²⁸Al in the d5/2–s1/2–d3/2 shell model with a surface delta force, spin 6

²⁸Al is modelled as five protons and seven neutrons outside an inert ¹⁶O core, in the finite basis of the orbits 0d5/2, 1s1/2 and 0d3/2 at ε = 0, 0.9 and 5.1 MeV. They interact only through the surface delta force −4πA δ(Ω₁₂), with all radial integrals set to 1 and A = 1 MeV for pairs of isospin 0 and 0.7 MeV for isospin 1. Bound E, the lowest of the 7,233 levels with spin I = 6.

Bounds are rounded outwards (lower ones down, upper ones up). Gaps come from the printed numbers.

Diagonal elements of the interaction V, in MeV:
d5/2–d5/2, J = 0…5: −2.10, −1.63, −0.48, −0.91, −0.20, −1.43
d5/2–s1/2, J = 2, 3: −0.80, −2.00 (T = 0) and −0.84, 0 (T = 1)
d5/2–d3/2, J = 1…4: −3.60, −1.43, −0.74, −1.43 (T = 0) and 0, −0.24, 0, −0.80 (T = 1)
s1/2–s1/2, J = 0, 1: −0.70, −1.00
s1/2–d3/2, J = 1, 2: −2.00, −1.20 (T = 0) and 0, −0.56 (T = 1)
d3/2–d3/2, J = 0…3: −1.40, −1.20, −0.28, −1.20
Between J = 0 pairs in d5/2, s1/2, d3/2, V ≈ [−2.10, −1.21, −1.71; −1.21, −0.70, −0.99; −1.71, −0.99, −1.40].

Average over all determinants of protons (d5/2)⁵, neutrons (d5/2)⁶ (s1/2)¹. Pair counts times means of the unrounded V, isospin 0 then 1, are 17.5·(−1.2857) + 37.5·(−0.4200) for d5/2–d5/2 and 2.5·(−1.5000) + 8.5·(−0.3500) for d5/2–s1/2. With Σε = 0.9, this centroid, taken without regard to spin, is −44.07.

H is the sum over 66 pairs of V + (ε₁ + ε₂)/11, whose lowest eigenvalues, with their (J, T), are at least −5.675 (1, 0), −3.904 (0, 1), −3.311 (3, 0), −3.036 (2, 0) and −2.856 (1, 0). So E ≥ 66·(−5.675) ≥ −374.55. By Yang's bound one pair state holds at most 12·14/(2·24) = 7/2 pairs, so filling the multiplets gives E ≥ (21/2)·(−5.675) + (21/2)·(−3.904) + (49/2)·(−3.311) + (35/2)·(−3.036) + 3·(−2.856) ≥ −243.40.

Minimizing ⟨H⟩ over two-body density matrices that obey necessary conditions gives a lower bound. Coupled to good angular momentum, the matrix has 63 entries, with ⟨I²⟩ = 42 (which fixes the spin only on average) and ⟨T²⟩ ≥ 2. D, Q and G require ⟨O†O⟩ ≥ 0 for O = aa, a†a† and a†a, and T1 and T2 require ⟨O†O + OO†⟩ ≥ 0 for a†a†a† and a†a†a, in blocks labelled by the rank and isospin of O. Where a row's optimum clearly violates a block not yet imposed, one is named. The last row gives up isospin averaging, to fix exactly Z = 5 valence protons.
conditions | blocks, largest size | E ≥ | gap | violated eigenvalue | time
D | 10, 5 | −174.13 | 3513% | G(1, 0): −3.1 | 20 ms
DQ | 20, 5 | −173.50 | 3495% | G(1, 0): −3.0 | 30 ms
DG | 22, 8 | −59.84 | 338% | Q(3, 0): −0.10 | 40 ms
DQG | 32, 8 | −59.58 | 331% | T2(3/2, 1/2): −0.25 | 40 ms
+T1 | 45, 22 | −57.25 | 266% | T2(1/2, 1/2): −0.15 | 90 ms
+T2 | 60, 66 | −53.44 | 160% | – | 0.6 s
+sharp Z | 64, 130 | −51.11 | 96% | – | 11 s
From above, diagonalization (17,316 states, 1 s) gives −47.67. So −51.11 ≤ E ≤ −47.67 MeV, with the lower bound from the +sharp Z row, whose own certificate isn't printed. Gaps to that upper bound are shares of 3.60 MeV, the trial state's gain below the centroid.

In the trial state, the DQG certificate's squares make up its gap of 11.91 MeV (G 93%, Q 5%, D 2%). Of its 12 G blocks, these matter most. Listed, from unrounded values, are the lowest eigenvalue at the DQ optimum, the MeV lost if the block is dropped, its squares' value in the trial state, and the main transitions in its leading square (where that is well determined).
block | eigenvalue | loss | value | transitions
(1, 0) | −2.99 | 10 | 0.66 | 65% d3/2→d5/2, 16% d3/2→d3/2, 11% s1/2→s1/2
(2, 1) | −0.67 | 10 | 1.88 | 26% d3/2→s1/2, 25% d3/2→d5/2, 25% s1/2→d5/2
(1, 1) | −1.34 | 7.3 | 2.69 | 50% d3/2→d5/2, 22% d5/2→d5/2, 13% d5/2→d3/2
(3, 0) | −1.49 | 2.5 | 1.77 | 34% d5/2→s1/2, 25% d3/2→d5/2, 23% s1/2→d5/2
(2, 0) | −2.96 | 2.1 | 0.98 | 49% d3/2→d5/2, 14% d3/2→s1/2, 11% d5/2→d5/2
(3, 1) | −0.61 | 1.6 | 2.95 | 29% d5/2→d5/2, 24% d5/2→s1/2, 23% s1/2→d5/2
(0, 1) | −0.88 | 0.071 | 0.12 | 56% d5/2→d5/2, 39% d3/2→d3/2, 5% s1/2→s1/2
(0, 0) | −0.82 | 0.013 | 0.05 | –

The orbits' occupations (uncertified), and the number of pairs in the fullest J = 0 isotriplet:
optimum | d5/2 | s1/2 | d3/2 | pairs
DQ | 6.00 | 2.00 | 4.00 | 16.53
DQG | 6.97 | 2.41 | 2.62 | 1.65
+T1 | 7.52 | 2.43 | 2.05 | 2.11
+T2 | 7.97 | 2.61 | 1.41 | 2.03
diagonalization | 8.45 | 2.42 | 1.12 | 1.60

With ⟨H⟩ ≤ −47.67 added, the last rung proves that the lowest state has, on average, 6.13 to 9.90 nucleons in d5/2, 0.77 to 3.81 in s1/2 and 0.17 to 3.28 in d3/2. So d5/2 holds at least 1.10 fewer than the 11 of simple filling.